Branching on symmetry in a 2-RDM bound: 10 electrons in 8 orbitals of diazomethane with its C–H4 and C–H5 bonds stretched to 2.40 Å

Diazomethane (CH₂N₂, SMILES C=[N+]=[N-], with its heavy atoms numbered from the left), with its C–H4 and C–H5 bonds stretched from 1.07 to 2.40 Å. It lies in the yz plane. Bond lengths in Å: C–N2 1.25; N2–N3 1.13. We keep 10 electrons in 8 localized RHF/cc-pVDZ orbitals, and freeze the other 12. Filled in the mean field: 1 = sp(N3), 2 = sp(C), 3 = σ(H4–C–H5), 4 = πx(N2–N3), 5 = πx(C–N2). Empty: 6 = πx*(C–N2–N3), 7 = σ*(H4–C–H5), 8 = py(C).

H = Σ h_pq E_pq + ½ Σ (pq|rs)(E_pq E_rs − δ_qr E_ps), where E_pq = a_p†a_q + b_p†b_q, and a and b annihilate up and down electrons. Our bounds are for this finite model, defined by these rounded integrals, with h_pq = h_qp, (pq|rs) = (qp|rs) = (rs|pq) and all others zero. Repulsion integrals under 4 were replaced by their mean field. All energies are in millihartree.
h11 = −3682, h22 = −3102, h33 = −2248, h44 = −3541, h55 = −3371, h66 = −3133, h77 = −2145, h88 = −2889, h12 = −9, h17 = −24, h27 = 408, h38 = 444, h45 = −177, h46 = −72, h56 = 92
(11|11) = 770, (11|22) = 162, (11|33) = 145, (11|44) = 568, (11|55) = 248, (11|66) = 370, (11|77) = 128, (11|88) = 187, (22|22) = 524, (22|33) = 290, (22|44) = 213, (22|55) = 390, (22|66) = 354, (22|77) = 306, (22|88) = 464, (33|33) = 308, (33|44) = 167, (33|55) = 232, (33|66) = 216, (33|77) = 332, (33|88) = 293, (44|44) = 584, (44|55) = 331, (44|66) = 429, (44|77) = 153, (44|88) = 244, (55|55) = 517, (55|66) = 477, (55|77) = 229, (55|88) = 421, (66|66) = 502, (66|77) = 212, (66|88) = 381, (77|77) = 375, (77|88) = 302, (88|88) = 501
(14|14) = 75, (16|16) = 32, (23|23) = 52, (24|24) = 7, (25|25) = 37, (26|26) = 37, (27|27) = 70, (28|28) = 67, (37|37) = 157, (38|38) = 67, (45|45) = 31, (46|46) = 107, (56|56) = 130, (57|57) = 6, (58|58) = 14, (67|67) = 7, (68|68) = 12, (78|78) = 66
(11|17) = 11, (11|27) = −17, (11|38) = −27, (11|45) = 22, (11|46) = 163, (11|56) = −68, (22|27) = −116, (22|38) = −89, (22|45) = −43, (22|46) = −78, (22|56) = 100, (33|27) = 15, (33|38) = 19, (33|45) = −12, (33|46) = −28, (33|56) = 29, (44|17) = 7, (44|27) = −31, (44|38) = −42, (44|45) = 42, (44|46) = 108, (44|56) = −82, (55|27) = −86, (55|38) = −91, (55|45) = 12, (55|46) = −90, (55|56) = −18, (66|27) = −77, (66|38) = −79, (66|45) = 29, (66|46) = −36, (66|56) = −55, (77|17) = −4, (77|27) = 20, (77|38) = 37, (77|45) = −16, (77|46) = −34, (77|56) = 36, (88|27) = −90, (88|38) = −95, (88|45) = −27, (88|46) = −77, (88|56) = 66
(14|15) = −6, (14|16) = 47, (15|16) = −5, (23|28) = −28, (23|37) = 68, (23|78) = 53, (24|25) = −15, (24|26) = −16, (24|57) = 6, (24|67) = 7, (25|26) = 36, (25|47) = 6, (25|57) = −14, (25|67) = −15, (26|47) = 7, (26|57) = −14, (26|67) = −16, (27|38) = 59, (27|45) = 14, (27|46) = 24, (27|56) = −34, (28|37) = 18, (28|78) = −19, (35|58) = −6, (35|68) = −5, (36|58) = −5, (36|68) = −4, (37|78) = 89, (38|45) = 9, (38|46) = 20, (38|56) = −22, (45|56) = −61, (46|56) = −7, (48|58) = −4, (48|68) = −5, (57|67) = 6, (58|68) = 10

We want a narrow window on the energy E of the lowest singlet. Does symmetry help more than further positivity conditions? The variational 2-RDM (two-electron reduced density matrix) lower bound, or bootstrap, is a semidefinite program. Its unknowns are the one- and two-body moments (expectation values), and it minimizes ⟨H⟩ under conditions that the true state meets. The moments that it finds, the minimizer, need not be those of any state. They can be taken real, and averaged over spin rotations and the changes of orbitals' signs that leave H unchanged. We start with the sum rules ⟨N⟩ = 10, ⟨E_pq N⟩ = 10⟨E_pq⟩ and ⟨S²⟩ = 0, and with ⟨O†O⟩ ≥ 0 for every O that removes two electrons (the P condition), adds two (Q) or moves one (G). Our plan from the start is to branch on a symmetry. In the first step we compare that with some cheap conditions, and then we set a target for the gap. At each later step we try further conditions, going on to larger ones, up to a limit, if none gains much. We shortlist them by their results, and from that list keep the cheapest that meets the target, or else the cheapest that gains at least two thirds as much as the best.

For orbital 1, say, α1 = a1†a1, β1 = b1†b1, α1′ = 1 − α1, n1 = E11, m1 = 2 − n1, S1 is its spin, and z1, s1 and d1 project on zero, single and double occupation. A configuration lists the number of electrons in each orbital. The upper bound comes from a trial state, here the lowest singlet eigenvector, at −18787.177. Its main configurations, with their weights rounded down, are 22222000 60.7%, 22022020 28.4%, 21122011 4.2%, 22220200 1.2%, 22122001 0.94%, 20222002 0.79%. Numbers are computed in floating point unless they are called proved. Proved bounds are rounded outwards. Unproved energies and gains can be off by 1 in their last digit, as we round them so that they add up. Working uses the printed numbers, an expectation value given without working uses the unrounded moments, and a 0 may be a small number rounded.

Step 1. P, Q and G give −18805.599, which leaves a gap of 18.422. We show a few of the moments, rounded, in units of 10⁻³. We mostly pick ones that differ a lot from the trial state's, or that a test below depends on.
moment | meaning | trial state | minimizer
m4 | holes in πx(N2–N3) | 26 | 92
m5 | holes in πx(C–N2) | 49 | 123
m3n7 | holes in σ(H4–C–H5) times electrons in σ*(H4–C–H5) | 1245 | 1031
n6n7 | electrons in πx*(C–N2–N3) times electrons in σ*(H4–C–H5) | 52 | 112
S5·S7 | spin correlation of πx(C–N2) and σ*(H4–C–H5) | 0 | −50
E54 | an electron from πx(N2–N3) to πx(C–N2) | 24 | 81
E83 | an electron from σ(H4–C–H5) to py(C) | 126 | 33
Against the trial state, the minimizer changes the terms of H that move no electrons by +31.98. Among the others, it saves most on moving an electron from πx(N2–N3) to πx(C–N2) (−18.21), then an electron from σ(H4–C–H5) to py(C) (−17.15), then an electron from sp(C) to σ*(H4–C–H5) (−8.95).
With K = n6 + n7 + n8 electrons excited, ⟨K(K − 1)⟩/⟨K⟩ would be 1 for double excitations alone. It is 1.16 in the trial state and 1.45 in the minimizer, whose excitations come in larger bunches.

To find the numbered tests, we scan thousands of simple inequalities at the minimizer, and pick a few that it breaks, favouring short ones with a large estimated gain. For contrast, we sometimes add one that it meets.

(1) X = α4′ + α5′ + β7 − α6 takes integer values, so X(X − 1) ≥ 0.
⟨½X(X − 1)⟩ = ⟨α6 + α4′α5′ − α4′α6 + α4′β7 − α5′α6 + α5′β7 − α6β7⟩ = 47 + 2 − 25 + 8 − 34 + 5 − 32 = −29, which is impossible. The trial state gives 0.9.

Erdahl's T1 condition is ⟨O†O + OO†⟩ ≥ 0 for any sum O of products of three annihilators. The three-body terms cancel. T2 is like T1, but for products of a creator followed by two annihilators. Braces limit O to some orbitals. Three sets in braces give the orbitals for each of O's three factors. Doublet or quartet limits O to that spin.
A condition's cost is its number of Lagrange multipliers: one for an equation or inequality, and r(r + 1)/2 for each spin block with r rows, which makes 6304 for P, Q and G. Its least eigenvalue is that of its matrix at the current minimizer, in the moments' units, with a row for each distinct product of operators. Its gain is the rise in the bound when we add it and solve again.
To search for good orbitals for a type of condition, we estimate the gains of many choices, solve with up to three of the most promising, and list the best. Other candidates may just take the orbitals of a numbered test. In all we solve with 9 conditions, and list 5.
condition | cost | least eigenvalue | gain
(1) alone | 1 | – | 1.577
T1 on {4,5,6} | 37 | −18 | 2.811
T2 on {2,6} | 39 | −8.1 | 0.318
doublet T2 on {2,3,7,8}†{6}{4,5,6} | 210 | −21 | 1.746
quartet T2 on {2,3,4,5,7,8}†{2,7,8}{3,7,8} | 666 | −20 | 3.511

Now consider symmetry. Every term of H changes the number of electrons in {3,8}, {4,5,6} or {1,2,7} by an even amount, so an eigenstate can be taken to have a definite parity there, which is that of the number of singly occupied orbitals.
{3,8} is even in the trial state, which requires −s3 + s8 = 0. The minimizer has ⟨−s3 + s8⟩ = −68 + 50 = −18, which shows that it mixes in the other parity.
{4,5,6} is even in the trial state, which requires four inequalities. The minimizer does worst on s4 − s5 + s6 ≥ 0, with ⟨s4 − s5 + s6⟩ = 58 − 75 + 6 = −11, which shows that it mixes in the other parity.
{1,2,7} is even in the trial state, which requires four inequalities. The minimizer does worst on s1 + s2 − s7 ≥ 0, with ⟨s1 + s2 − s7⟩ = 0 + 44 − 203 = −159, which shows that it mixes in the other parity.

We can ask that a few orbitals have a positive reduced density matrix, with only the electron numbers and spins that the other orbitals can complete. Its higher moments are new unknowns, shared with any other condition on those orbitals.
We can add the density matrix of such a set with both parities, or branch: solve once with only its even states and once with only its odd ones, and take the lower of the two bounds.
orbitals | both parities | even | odd | gain
{3,8} | −18805.569 | −18804.553 | −18743.095 | 1.046
{4,5,6} | −18801.817 | −18800.249 | −18741.168 | 5.350
{1,2,7} | −18805.596 | −18801.075 | −18762.698 | 4.524
As planned, we branch. Going by the table, we pick {4,5,6}, which gains more than the best of the conditions above, though we put a low cap on their cost. The density matrix with both parities already gives 3.782 of that gain. Adding all of T1 instead would gain 11.954 at a cost of 15792. The odd branch is already above the trial state, so only the even one needs more work, and its gap is 13.072. We set a target of 3. From now on, a density matrix keeps only the states that can occur in that branch.

Step 2.
moment | meaning | trial state | minimizer
z2 | sp(C) empty | 13 | 30
m2n6 | holes in sp(C) times electrons in πx*(C–N2–N3) | 13 | 93
m3n7 | holes in σ(H4–C–H5) times electrons in σ*(H4–C–H5) | 1245 | 1125
S2·S6 | spin correlation of sp(C) and πx*(C–N2–N3) | 0 | 13
E62E75 | electrons from sp(C) to πx*(C–N2–N3) and from πx(C–N2) to σ*(H4–C–H5) | 21 | 91
⟨K(K − 1)⟩/⟨K⟩ is 1.43, against 1.16 in the trial state.

The negative eigenvalues of the whole T1 matrix, over spin orbitals, add up to −535 in those units, with most weight on products of the orbitals 278 (11%), 268 (11%), 267 (8%) and 236 (5%). Those of T2 add up to −2907, led by 3†28 (3%), 5†27 (3%), 2†35 (3%) and 3†26 (3%).

(2) The spin of sp(C) can't pair fully with σ(H4–C–H5) and σ*(H4–C–H5) at once. They have spin j ≤ 1, and its product with a spin ½ is at least −(j + 1)/2. So S2·(S3 + S7) ≥ −s2.
⟨s2 + S2·S3 + S2·S7⟩ = 40 + (−23) + (−30) = −13, which is impossible. The trial state gives 4.3. Mixing in 13/17.3 ≈ 75% of the trial state would repair it, so alone it can close at most that much of the gap.

(3) W = S6·S7 − 2 S2·S6 vanishes unless πx*(C–N2–N3) has an unpaired electron. If only orbital 7 has one too, W ≥ −¾, and if only 2 has, W ≥ −½. If both have, W is −¼ in the quartet and ¼ ± ½√7 in the doublets. So, rounding down, W ≥ −(9/8) s6.
⟨(9/8) s6 + S6·S7 − 2 S2·S6⟩ = (9/8)(12) + (−20) − 2(13) = −32.5, which is impossible. The trial state gives 3.8.

A density matrix has a row for each allowed state. Higher moments are chosen to make the least eigenvalue as large as possible, even where kept conditions share them.
We solve with 12 conditions, and list 9.
condition | cost | least eigenvalue | gain
(2) alone | 1 | – | 0.503
T2 on {2,6} | 39 | −11 | 0.490
density matrix of {2,3,7} | 105 | −0.83 | 1.391
density matrix of {2,6,7} | 105 | −1.3 | 1.026
quartet T1 on {2,3,5,6,7,8} | 210 | −9.8 | 0.808
(3) for every choice of orbitals | 336 | – | 0.943
quartet T2 on {2,6,8}†{2,6,7,8}{3,6,7,8} | 465 | −17 | 1.802
T1 on {7,8}{5,6,7}{2,3,7,8} | 606 | −17 | 2.768
quartet T2 on {2,3,4,5,7,8}†{2,7,8}{3,7,8} | 666 | −11 | 2.803
We keep T1 on {7,8}{5,6,7}{2,3,7,8}, and the gap falls to 10.304.

Step 3. The unit is now 10⁻⁴.
moment | meaning | trial state | minimizer
d6 | πx*(C–N2–N3) doubly occupied | 347 | 407
m5n8 | holes in πx(C–N2) times electrons in py(C) | 57 | 536
n6n8 | electrons in πx*(C–N2–N3) times electrons in py(C) | 77 | 609
S2·S6 | spin correlation of sp(C) and πx*(C–N2–N3) | 4 | 41
E83 | an electron from σ(H4–C–H5) to py(C) | 1255 | 1098
⟨K(K − 1)⟩/⟨K⟩ is 1.46, against 1.16 in the trial state.

The negative eigenvalues of T1 add up to −2818, led by 238 (8%), 278 (5%), 568 (4%) and 456 (4%). Those of T2 add up to −18015, led by 7†28 (2%), 2†27 (2%), 2†56 (2%) and 6†56 (2%).

(4) The spin of sp(C) can couple to πx*(C–N2–N3) only while that holds one electron, and S2·S6 is −¾ in a singlet and ¼ in a triplet. So S2·S6 ≤ ¼ s6.
⟨¼ s6 − S2·S6⟩ = ¼(53) − 41 = −27.75, which is impossible. The trial state gives 12.6.

(5) X = α6 + α7 − β6 takes integer values, so X(X − 1) ≥ 0.
⟨½X(X − 1)⟩ = ⟨β6 − α6β6 + α6α7 − β6α7⟩ = 434 − 407 + 177 − 233 = −29, which is impossible. The trial state gives 14.1. So alone it can close at most 29/43.1 ≈ 67% of the gap.

(6) An orbital that is empty or doubly occupied acts as a spin ½ (Anderson's pseudospin), which adding a pair flips. W = ¼[(n6 − 1)(n8 − 1) + (E68² + E86²)] is a product of the pseudospins of πx*(C–N2–N3) and py(C). It is ¼ or −¾ if neither is singly occupied, and otherwise 0. So W ≤ ¼(1 − s8).
⟨¼(1 − s8) − W⟩ = ⟨¼ n6 + ½ d8 − ¼ n6n8 − ½ E86²⟩ = ¼(867) + ½(225) − ¼(609) − ½(289) = 32.5, so it holds. The trial state gives 190.

T2′ extends T2 by letting each of its two squares add its own single annihilators, on any of the same orbitals, to O.
We solve with 26 conditions, and list 12. From a long list like this one we also drop some at random, but never the best of all.
condition | cost | least eigenvalue | gain
(5) alone | 1 | – | 0.089
(6) alone | 1 | – | 0.000
density matrix of {2,6} | 15 | −14 | 0.069
(5) for every choice of orbitals | 56 | – | 0.090
T1 on {2,3,7}{2,3,7}{3,7,8} | 163 | −72 | 0.836
quartet T2 on {2,3,8}†{2,7,8}{3,7,8} | 171 | −62 | 1.048
T1 on {2,7}{2,3,8}{3,7,8} | 181 | −75 | 0.966
quartet T2 on {2,3,4,5,7,8}†{2,7,8}{3,7,8} | 666 | −70 | 1.477
density matrix of {2,5,6,7} | 868 | −3.1 | 2.010
T2′ on {4,5,6}†{2,7}{4,5,6} | 1252 | −131 | 1.700
T2 on {2,4,6,7}†{2,5,6}{2,4,5,7} | 3906 | −138 | 1.996
quartet T2 on {2,3,5,6,7,8} | 4095 | −104 | 2.895
We keep the density matrix of {2,5,6,7}, and the gap falls to 8.294.

Step 4.
moment | meaning | trial state | minimizer
d8 | py(C) doubly occupied | 130 | 225
m2m4 | holes in sp(C) times holes in πx(N2–N3) | 34 | 379
m3n7 | holes in σ(H4–C–H5) times electrons in σ*(H4–C–H5) | 12454 | 11889
n6n8 | electrons in πx*(C–N2–N3) times electrons in py(C) | 77 | 437
E83 | an electron from σ(H4–C–H5) to py(C) | 1255 | 1169
Against the trial state, the minimizer changes the terms of H that move no electrons by +9.79. Among the others, it saves most on moving an electron from σ(H4–C–H5) to py(C) (−4.31), then a pair from sp(C) to σ*(H4–C–H5) (−3.50), then a pair from sp(C) to py(C) (−3.14).

The negative eigenvalues of T1 add up to −2066, led by 238 (9%), 468 (6%), 278 (6%) and 258 (6%). Those of T2 add up to −13881, led by 8†38 (2%), 4†27 (2%), 2†27 (2%) and 2†46 (2%).

(7) This tests the amplitude for moving a pair from σ(H4–C–H5) to σ*(H4–C–H5) with the T2 operators u = b8†a7a8, v = b3†a3a7, w = b7†a3a8 and x = b3†a7a8, writing (u,v) for ⟨u†v + vu†⟩.
(u,u) = ⟨α7α8β8′ + α7′α8′β8⟩ = ⟨β8 + α7α8 − α7β8 − α8β8⟩ = 95
(v,v) = ⟨α3β3′α7 + α3′β3α7′⟩ = ⟨α3′ − α3′β3′ − α3′α7 + β3′α7⟩ = 339
(w,w) = ⟨α3β7′α8 + α3′β7α8′⟩ = ⟨α8 + α3′β7 − α3′α8 − β7α8⟩ = 2806
(x,x) = ⟨β3′α7α8 + β3α7′α8′⟩ = ⟨1 − β3′ − α7 − α8 + β3′α7 + β3′α8 + α7α8⟩ = 6522
(u,v) = ⟨a3†b8†b3a8⟩ = 210
(u,w) = ⟨−a7†b7†b8a3⟩ = 368
(u,x) = ⟨b8†b3 − b8†b3α7 − b8†b3α8⟩ = 588
(v,w) = ⟨−a7†b7†b3a8⟩ = 368
(v,x) = ⟨a8†a3 − a8†a3β3′ − a8†a3α7⟩ = 540
(w,x) = ⟨−a7†b7†b3a3⟩ = 4309
For O = 9u − 5v + 4w − 3x, (O,O) = 81(95) + 25(339) + 16(2806) + 9(6522) − 90(210) + 72(368) − 54(588) − 40(368) + 30(540) − 24(4309) = −6328, which is impossible. The trial state gives 1060.

We solve with 11 conditions, and list 8.
condition | cost | least eigenvalue | gain
density matrix of {3,7,8} | 105 | −6.8 | 0.409
T2 on {3,7,8}†{3,7}{3,8} | 276 | −53 | 0.316
density matrix of {2,3,7,8} | 902 | −2.2 | 2.453
quartet T1 | 1596 | −17 | 0.094
quartet T2 on {2,3,5,6,7,8} | 4095 | −102 | 1.660
T1 on {3,6,7,8}{3,5,6,7,8}{2,4,5,6,7,8} | 4381 | −106 | 2.085
T1 on {2,3,4,5,6,7,8} | 6958 | −108 | 3.871
T2 on {2,3,4,5,6,8}†{2,3,7}{2,3,4,7,8} | 9486 | −89 | 2.254
We keep T1 on {2,3,4,5,6,7,8}, and the gap falls to 4.423.

Step 5.
moment | meaning | trial state | minimizer
m2m4 | holes in sp(C) times holes in πx(N2–N3) | 34 | 173
m2n6 | holes in sp(C) times electrons in πx*(C–N2–N3) | 126 | 341
m5n8 | holes in πx(C–N2) times electrons in py(C) | 57 | 217
E54 | an electron from πx(N2–N3) to πx(C–N2) | 241 | 287
E83 | an electron from σ(H4–C–H5) to py(C) | 1255 | 1125

The negative eigenvalues of T1 add up to −48, led by 466 (20%), 377 (19%), 566 (13%) and 278 (5%). Those of T2 add up to −2683, led by 8†38 (3%), 2†27 (2%), 6†56 (2%) and 4†24 (2%).

condition | cost | least eigenvalue | gain
density matrix of {2,3,7,8} | 902 | −0.51 | 0.686
quartet T1 | 1596 | −0.47 | 0.000
T2′ on {3,4,5,6,8} | 10455 | −47 | 0.571
all of T1 | 15792 | −7.1 | 0.215
quartet T2 | 25200 | −33 | 0.751
We keep the density matrix of {2,3,7,8}, and the gap falls to 3.737.

Step 6.
moment | meaning | trial state | minimizer
z1 | sp(N3) empty | 2 | 7
m2m4 | holes in sp(C) times holes in πx(N2–N3) | 34 | 183
m2n6 | holes in sp(C) times electrons in πx*(C–N2–N3) | 126 | 323
E54 | an electron from πx(N2–N3) to πx(C–N2) | 241 | 277
E71n7 | an electron from sp(N3) to σ*(H4–C–H5), times electrons in σ*(H4–C–H5) | 1 | 70

The negative eigenvalues of T1 add up to −49, led by 466 (24%), 566 (22%), 377 (11%) and 288 (5%). Those of T2 add up to −2358, led by 6†56 (3%), 6†46 (3%), 4†25 (2%) and 2†27 (2%).

(8) This tests the amplitude for moving an electron from sp(N3) to σ*(H4–C–H5) with the T2 operators u = b1†a1a7 and v = b7†a1a7.
(u,u) = ⟨α1β1′α7 + α1′β1α7′⟩ = ⟨α1′ − α1′β1′ − α1′α7 + β1′α7⟩ = 9 − 7 − 9 + 7 = 0
(v,v) = ⟨α1α7β7′ + α1′α7′β7⟩ = ⟨α7 − α1′α7 + α1′β7 − α7β7⟩ = 3245 − 9 + 7 − 2973 = 270
(u,v) = ⟨b7†b1α1′ − b7†b1α7⟩ = 1 − 35 = −34
For O = 11u + v, (O,O) = 121(0) + 270 + 22(−34) = −478, which is impossible. The trial state gives 248.

condition | cost | least eigenvalue | gain
(8) with any coefficients | 3 | −4.6 | 0.020
T2 on {1,7}†{1}{7} | 13 | −4.6 | 0.020
quartet T1 | 1596 | 0.50 | 0.000
quartet T2 | 25200 | −25 | 0.599
T2 on {1,2,4,5,6,7} | 27531 | −35 | 0.446
We keep quartet T2, and the gap falls to 3.138.

We stop here, at our limit of six steps.

The bound falls short of the target. Without branching, the same additions and the density matrix of {4,5,6} with both parities would leave 3.613. For comparison, the even branch would leave 5.485 with all of T1 at a cost of 15792, or 0.594 with all of T2′ at a cost of 164856.

For the conditions that we kept, the Lagrange multipliers write H as a constant plus terms with nonnegative expectation values (a sum-of-squares certificate, too long to print). Rounding them and the trial state, checking in exact arithmetic and rounding the result outwards proves that the odd branch is at least −18741.168, and that −18790.315 ≤ E ≤ −18787.177.
Evaluating the certificate in the trial state shows where the remaining gap is, rounded so as to add up: 0.036 in P, 0.474 in Q, 0.772 in G, 0.190 in the density matrix of {4,5,6}, 0.200 in the density matrix of {2,5,6,7}, 0.779 in T1 on {2,3,4,5,6,7,8}, 0.192 in the density matrix of {2,3,7,8} and 0.495 in quartet T2. The other condition has under 0.001.